Twelve neutrons in the 0k17/2 shell with J = 0 and J = 2 pairing: bounds on the lowest I = 23 level

Twelve neutrons occupy one j = 17/2 orbit, a finite basis of 18 states. In MeV,
H = −n₀ − n₂,
where n_J counts the pairs of angular momentum J = 0, 2, …, 16. Bound E, the lowest of the twelve levels with total spin I = 23.

Bounds are rounded outwards (lower ones down, upper ones up), and the certificate's collected terms down. Gaps and percentages come from the printed numbers.

⟨H⟩ depends only on the mean n_J ≥ 0, so minimizing it under any conditions that every state obeys bounds E from below. There are 12·11/2 = 66 pairs, so E ≥ 66·(−1) = −66. Written as a sum over pairs, I² fixes X = 6 n₂ + 20 n₄ + 42 n₆ + 72 n₈ + 110 n₁₀ + 156 n₁₂ + 210 n₁₄ + 272 n₁₆ at I(I + 1) + 12·10·j(j + 1) = 552 + 9690 = 10242. These sum rules give −28.99, at n₂ ≈ 28.98 and n₁₆ ≈ 37.02.

The square of the rank-k multipole operator (k = 2, …, 17) can't be negative. Recoupled into pairs, it is G_k = 12 + 2 Σ R_k(J) n_J ≥ 0, with R_k(J) = −18{17/2 17/2 J; 17/2 17/2 k} (a 6j symbol). The six holes form pairs too. In a channel of w = 2J + 1 states, reordering the operators counts h_J = n_J + w(1 − 2·12/18) ≥ 0 of them, so n₀ ≥ 1/3, n₂ ≥ 5/3, n₄ ≥ 3, n₆ ≥ 13/3, n₈ ≥ 17/3, n₁₀ ≥ 7, n₁₂ ≥ 25/3, n₁₄ ≥ 29/3 and n₁₆ ≥ 11. With v particles unpaired (the seniority), the quasi-spin Casimir gives n₀ = (12 − v)(8 − v)/36. The levels divide into 1 with v = 4 and 11 with v = 6, so n₀ ≤ 8/9.

Of these 26 inequalities the minimum violates 14. Each step imposes the violated one that raises the bound most. Only the closest runners-up are named, and bounds come from the unrounded minima.
1. G₁₇ ≈ 12 − 2 n₀ − 1.4316 n₂ − 0.6507 n₄ − 0.1839 n₆ − 0.0311 n₈ − 0.003 n₁₀ − 0.0001 n₁₂ − 3×10⁻⁶ n₁₄ − 2×10⁻⁸ n₁₆ is −29.5 there. Imposing G₁₇ ≥ 0 gives E ≥ −8.38, at n₂ ≈ 8.38, n₁₂ ≈ 35.35 and n₁₄ ≈ 22.27. In its place, G₃ (which was −49) would give −13.39, G₇ (which was −13) would give −20.45 and G₅ (which was −51) would give −21.79.
2. Imposing n₄ ≥ 3 gives E ≥ −7.02, at n₂ ≈ 7.02, n₄ = 3, n₁₂ ≈ 29.94 and n₁₄ ≈ 26.04. In its place, n₆ ≥ 13/3 would give −7.83, G₁₂ (which was −18) would give −8.24 and n₀ ≥ 1/3 would give −8.25.
3. Imposing n₆ ≥ 13/3 gives E ≥ −6.47, at n₂ ≈ 6.46, n₄ = 3, n₆ = 13/3, n₁₂ ≈ 18.56 and n₁₄ ≈ 33.65. In its place, n₀ ≥ 1/3 would give −6.89.
4. Imposing n₀ ≥ 1/3 gives E ≥ −6.33, at n₀ = 1/3, n₂ ≈ 5.99, n₄ = 3, n₆ = 13/3, n₁₂ ≈ 19.02 and n₁₄ ≈ 33.32. In its place, n₈ ≥ 17/3 would give −6.34.
5. Imposing n₈ ≥ 17/3 gives E ≥ −6.21, at n₀ = 1/3, n₂ ≈ 5.87, n₄ = 3, n₆ = 13/3, n₈ = 17/3, n₁₂ ≈ 5.00 and n₁₄ ≈ 41.79. In its place, G₁₂ (which was −7.6) would give −6.30.
6. Imposing n₁₀ ≥ 7 gives E ≥ −6.20, at n₀ = 1/3, n₂ ≈ 5.86, n₄ = 3, n₆ = 13/3, n₈ = 17/3, n₁₀ = 7, n₁₄ ≈ 32.92 and n₁₆ ≈ 6.89. In its place, G₁₀ (which was −14) would give −6.21.
7. G₃ = 12 − (9044 n₀ + 7091 n₂ + 3241 n₄ − 994 n₆ − 3766 n₈ − 3595 n₁₀ − 329 n₁₂ + 3640 n₁₄ + 1904 n₁₆)/4522 is −18.2 there. Imposing G₃ ≥ 0 gives E ≥ −6.20, at n₀ = 1/3, n₂ ≈ 5.86, n₄ = 3, n₆ = 13/3, n₈ = 17/3, n₁₀ = 7, n₁₂ ≈ 14.99, n₁₄ ≈ 4.88 and n₁₆ ≈ 19.94. In its place, G₁₀ (which was −5.6) would give −6.20.
8. G₅ ≈ 12 − 2 n₀ − 0.983 n₂ + 0.4206 n₄ + 0.8345 n₆ + 0.0042 n₈ − 0.7209 n₁₀ − 0.0181 n₁₂ + 0.707 n₁₄ − 0.9303 n₁₆ is −9.94 there. Imposing G₅ ≥ 0 gives E ≥ −4.68, at n₀ = 1/3, n₂ ≈ 4.34, n₄ = 3, n₆ = 13/3, n₈ ≈ 13.26, n₁₀ = 7, n₁₄ ≈ 14.92 and n₁₆ ≈ 18.81. In its place, n₁₄ ≥ 29/3 would give −6.18.
9. Imposing n₁₂ ≥ 25/3 gives E ≥ −4.63, at n₀ = 1/3, n₂ ≈ 4.30, n₄ = 3, n₆ = 13/3, n₈ ≈ 9.22, n₁₀ = 7, n₁₂ = 25/3, n₁₄ ≈ 12.58 and n₁₆ ≈ 16.90. In its place, G₇ (which was −2.4) would give −4.64.
Now all 26 hold, and G₁₇ and n₈ ≥ 17/3 are no longer tight. For a certificate, subtract the conditions with rounded multipliers, collect terms, and give all 66 pairs the lowest coefficient:
H ≥ H − 0.49925 h₄ − 0.11396 h₆ − 0.3004 h₀ − 0.0319 h₁₀ − 0.2811 G₃ − 0.16116 G₅ − 0.0059561 h₁₂ − 0.0025153 (X − 10242)
≥ 22.8192 − 0.4159 n₀ − 0.4159 n₂ − 0.4159 n₄ − 0.4159 n₆ − 0.4159 n₈ − 0.4159 n₁₀ − 0.4159 n₁₂ − 0.4159 n₁₄ − 0.4159 n₁₆
≥ 22.8192 − 66·0.4159 ≥ −4.64. The unrounded certificate, which isn't printed, proves the stronger −4.63.
Leaving out one group at a time, the linear program falls to −7.98 without the odd-rank G_k and to −6.07 without the hole pairs, and can spare seniority or the even-rank G_k.

Trial states in this sector bound E from above. The one of seniority 4, with n_J ≈ 0.89, 1.95, 3.43, 5.33, 6.86, 9.08, 10.62, 12.65, 15.19, gives E ≤ −2.83. One of greatest G₂, with n_J ≈ 0.54, 2.05, 4.06, 5.82, 6.88, 8.30, 10.04, 12.43, 15.88, gives E ≤ −2.58. The best I = 23 vector in 70 determinants (30 ms), with n_J ≈ 0.41, 2.80, 3.30, 5.03, 6.76, 8.69, 11.18, 13.04, 14.79, gives E ≤ −3.21. The best vector's excess of 1.43 MeV over −4.64 comes from the certificate's terms (multiplier times value in the unrounded state), led by 0.2811·2.16 for G₃ (42%), 0.16116·3.03 for G₅ (34%), 0.49925·0.300 for h₄ (10%), 0.11396·0.696 for h₆ (6%) and 0.0319·1.69 for h₁₀ (4%).

For O of the form a†a†a† (T1) or a†a†a (T2), the three-body terms of O†O + OO† ≥ 0 cancel, which leaves 46 matrix conditions on the n_J, of size ≤ 9. Step 9 violates 16, above all T2 at rank 11/2. That one implies −63 n₀ − 79 n₂ + 77 n₄ + 96 n₆ − 18 n₈ − 26 n₁₀ + 5 n₁₂ + 47 n₁₄ − 45 n₁₆ ≥ 0, where step 9 has −189, and this cut alone gives −4.36. With all 46, a minimum (uncertified) has n_J ≈ 0.89, 3.02, 3.00, 4.57, 6.48, 8.79, 11.31, 13.30, 14.64.
conditions | E ≥ | gap | time
sum rules | −28.99 | 4158% | <1 ms
linear program | −4.63 | 229% | 4 ms
+ T1 | −4.63 | 229% | 50 ms
+ T2 | −3.92 | 115% | 0.1 s
Gaps to the upper bound are shares of the 0.62 MeV of binding below −2.59, the mean energy of all states. So −3.92 ≤ E ≤ −3.21 MeV, with the lower bound from the T2 row, whose own certificate isn't printed.

Nearby spins have these numbers of levels, two lower bounds and upper bound.
I | levels | linear program | + T1, T2 | E ≤
19 | 22 | −5.07 | −4.30 | −3.38
20 | 23 | −4.97 | −4.21 | −3.72
21 | 18 | −4.86 | −4.12 | −3.15
22 | 18 | −4.75 | −4.02 | −3.19
23 | 12 | −4.63 | −3.92 | −3.21
24 | 14 | −4.51 | −3.81 | −3.15
25 | 9 | −4.39 | −3.69 | −2.96
26 | 9 | −4.26 | −3.58 | −3.17
A further trial vector, of unrestricted spin, puts the ground state at or below −5.02. Run on all 36 possible spins, listed or not, the linear program leaves I ≤ 19 for it, the least bound among the rest being −4.97 at I = 20. Adding T1 and T2 leaves I = 0, 2, 3, 4, 5 or 6, the least bound among the rest being −5.00 at I = 1.